Certified bond orders and spin densities of the cation of [4]radialene in the Hubbard model

The neutral parent is C₈H₈, with the SMILES C=C1C(=C)C(=C)C1=C. Its eight carbons, numbered in that order, have one π orbital each, and the eight bonds are 1–2–3–4, 5–6, 7–8, 2–7, 3–5 and 5–7. The Hamiltonian is H = −t Σ hᵢⱼ + U Σ nᵢ↑nᵢ↓, where hᵢⱼ = Σσ (c†ᵢσ cⱼσ + h.c.) hops along a bond. Here t = 1 and U = 6, so energies are in units of t.

Consider the lowest state of this finite lattice model with seven π electrons and total spin S = Sᶻ = 1/2, or the equal mixture if there are several. We bound its expectation values of nine local operators X, such as h₁₂, Sᶻ₁, n₁↑n₁↓ and S₁·S₂. A bond's order is ⟨hᵢⱼ⟩/2.

Bounds are rounded outwards (lower ones down, upper ones up, after a tiny safety margin that can shift even round values). Ratios and percentages come from the printed numbers.

The Hückel levels are ±2.414, ±1 (twice) and ±0.414, so seven free electrons leave an open shell, with one in the orbital at −0.414. Atom by atom, the frontier orbital is (0.46, 0.19, −0.19, −0.46, 0.19, 0.46, −0.19, −0.46) at −0.414. A Lanczos vector of spin 1/2 over 3920 determinants shows that the lowest doublet has ⟨H⟩ ≤ −4.5906, against −3.4544 for the best determinant found, a correlation energy of 1.1362. So that doublet's ⟨X⟩ lies between the least and greatest values over all moments that obey its ceiling on ⟨H⟩, make ⟨A†B⟩ a positive semidefinite matrix, and have ⟨A†Z⟩ = 0 for Z = Σnᵢ − 7 and the total Sᶻ − 1/2 and S⁺. They are also invariant under the eight permutations of the atoms that preserve H. A and B run over 1, cᵢσ, nᵢ, nᵢ↑nᵢ↓, cᵢ↑cᵢ↓ and the spins Sᵢ and the families below, together with adjoints, spin-rotated images and i ↔ j.

level | added | moments | ⟨H⟩ ≥ | room under the ceiling | room/correlation energy | seconds for all X
1 | nᵢ↓cᵢ↑ on the 8 atoms | 119 | −5.6542 | 1.0636 | 94% | 1.4
2 | Sᶻᵢcⱼ↑ + S⁻ᵢcⱼ↓ on the 8 bonds; Sᶻᵢcₖ↑ + S⁻ᵢcₖ↓ on the 10 pairs i, k two bonds apart | 404 | −4.9447 | 0.3541 | 31% | 12
3 | nᵢcⱼ↑ on the 8 bonds; S⁺ᵢcⱼ↓ on the 8 bonds; c†c and cc on all 28 pairs (the D, Q and G conditions); Sᶻᵢ(nⱼ↓ − ½)cⱼ↑ + S⁻ᵢ(nⱼ↑ − ½)cⱼ↓ on the 8 bonds | 1352 | −4.7385 | 0.1479 | 13% | 120
4 | stationarity conditions, ⟨[H, A†B]⟩ = 0, true of any eigenstate, for A and B of the form cᵢ↑ or nᵢ↓cᵢ↑ | 1358 | −4.7359 | 0.1453 | 13% | 120

Each end of each interval on ⟨X⟩ has its own verified certificate.

X | free electrons | level 1 | level 2 | level 3 | level 4 | symmetry-averaged trial state
h₁₂ | 1.530 | [0.38, 1.52] | [0.60, 1.27] | [0.732, 1.171] | [0.816, 1.046] | 0.999
h₂₃ | 0.780 | [0.21, 1.00] | [0.46, 0.90] | [0.525, 0.812] | [0.569, 0.764] | 0.624
h₁₂ − h₂₃ | 0.750 | [−0.54, 1.17] | [−0.21, 0.70] | [−0.021, 0.580] | [0.069, 0.467] | 0.375
Sᶻ₁ | 0.107 | [−0.15, 0.30] | [−0.09, 0.29] | [0.011, 0.237] | [0.025, 0.228] | 0.167
Sᶻ₂ | 0.018 | [−0.17, 0.28] | [−0.16, 0.21] | [−0.112, 0.114] | [−0.103, 0.100] | −0.042
n₁↑n₁↓ | 0.143 | [−0.001, 0.107] | [0.001, 0.069] | [0.0068, 0.0518] | [0.0188, 0.0328] | 0.0257
n₂↑n₂↓ | 0.232 | [0.000, 0.140] | [0.013, 0.105] | [0.0254, 0.0866] | [0.0429, 0.0649] | 0.0535
S₁·S₂ | −0.217 | [−0.59, 0.59] | [−0.50, −0.15] | [−0.470, −0.275] | [−0.454, −0.287] | −0.417
S₂·S₃ | −0.057 | [−0.68, 0.59] | [−0.29, 0.06] | [−0.210, 0.007] | [−0.202, 0.004] | −0.078

Level 1 proves that the interaction lowers ⟨n₁↑n₁↓⟩. Level 3 proves that the interaction lowers ⟨S₁·S₂⟩. Level 4 proves that bond 1–2 has a higher order than 2–3. No level proves that the spin density on atom 2 is negative, as in the trial state. Subtracting level 4's intervals of h₁₂ and h₂₃ would give [0.052, 0.477], 1.07 times as wide as bounding the difference itself. Stationarity narrows the intervals by 5% for S₂·S₃ up to 69% for n₁↑n₁↓.

A worse trial state raises the ceiling. At level 3 the interval for h₂₃ then grows like this:

ceiling raised by | room | interval | width/√room
0 | 0.1479 | [0.525, 0.812] | 0.75
0.1 | 0.2479 | [0.475, 0.846] | 0.75
0.4 | 0.5479 | [0.362, 0.908] | 0.74
2 | 2.1479 | [−0.057, 1.000] | 0.72

From the first row to the third, the width goes as the room to the power 0.49, near the ½ expected if the least energy at fixed ⟨X⟩ is quadratic in ⟨X⟩.